Two strictly correlated electrons in a triple dot

In the continuous plane, the density ρ is a sum of normalized Gaussians ∝ exp(−a|r − R|²) with centres R on the z axis: weight 0.7 with a = 1 at z = 0, weight 0.6 with a = 0.5 at z = 2.5 and weight 0.7 with a = 4 at z = 6.5. At distance d the two electrons repel with 1/d. V is the least mean repulsion of any plan, a joint distribution of their positions with density ρ.

Bounds on V are rounded outwards (lower ones down, upper ones up). Percentages come from the printed numbers.

Let s be the distance from the z axis. Each electron has ⟨z⟩ = 3.025, a variance of 8.03 in z, and ⟨s²⟩ = 0.519. The mean d² is at most about 4(8.03 + 0.519), which would need a fixed centre of mass. As 1/d is falling and convex in d², V ≥ 0.1710, which misses by 12% of V (in percentages, the best upper bound below stands for V). Independent electrons would repel by 0.731 (uncertified).

Putting them on opposite sides of the axis keeps ρ and maximizes d² = (z − z′)² + (s + s′)², which leaves a transport problem in the half-plane of (z, s). On a mesh, a plan that pairs cells gives an upper bound. A bilinear Kantorovich potential with u(r) + u(r′) ≤ 1/d everywhere gives V ≥ ∫ρu. Both allow for the curvature of 1/d, at most 2/d³, inside the cells, and for the density beyond the mesh.
cells | V ≥ | V ≤ | gap/V | time
18×6 | 0.1842 | 0.1952 | 5.7% | 0.2 s
30×10 | 0.19120 | 0.19386 | 1.4% | 0.4 s
48×16 | 0.19264 | 0.19346 | 0.42% | 3 s
72×24 | 0.19299 | 0.19334 | 0.18% | 29 s
108×36 | 0.193117 | 0.193283 | 0.086% | 480 s

Moving the dots, with their shapes fixed (72×24 cells):
centres | V ≥ | V ≤
0, 0.625, 1.625 | 0.4622 | 0.4640
0, 1.25, 3.25 | 0.3166 | 0.3175
0, 3.75, 9.75 | 0.1399 | 0.1402

The rest is uncertified, from the finest mesh. For an electron at a given z, the table has the density per unit length, the mean number to its left, its partner's mean position and distance, u on and off the axis, and half the Hartree potential on the axis, which an independent partner would give. Only the potentials' slopes are comparable.
z | per length | number to the left | partner's z | distance | u, s = 0 | u, s = 0.5 | ½v_H
−1 | 0.15 | 0.06 | 3.0 | 4.2 | 0.071 | 0.068 | 0.54
0 | 0.41 | 0.35 | 5.8 | 5.9 | 0.110 | 0.109 | 0.81
1 | 0.22 | 0.69 | 6.3 | 5.6 | 0.138 | 0.137 | 0.70
2 | 0.22 | 0.88 | 6.2 | 4.8 | 0.174 | 0.172 | 0.62
3 | 0.21 | 1.11 | −0.5 | 4.1 | 0.178 | 0.174 | 0.57
4 | 0.08 | 1.26 | −0.3 | 4.6 | 0.124 | 0.122 | 0.46
5 | 0.01 | 1.30 | −0.1 | 5.4 | 0.085 | 0.083 | 0.45
6 | 0.29 | 1.35 | −0.2 | 6.2 | 0.056 | 0.055 | 0.95
7 | 0.29 | 1.94 | 2.2 | 4.9 | 0.026 | 0.023 | 0.92

The plan has a correlation coefficient of −0.66 along the axis and −0.91 across it. Its mean d² is 28.7, against the limit of 34.2, and d has mean 5.30 and spread 0.78. With 0.74 electrons below z = 1.25, both lie on one side of it with probability 0.26; the least possible is 0.26, and independence gives 0.53.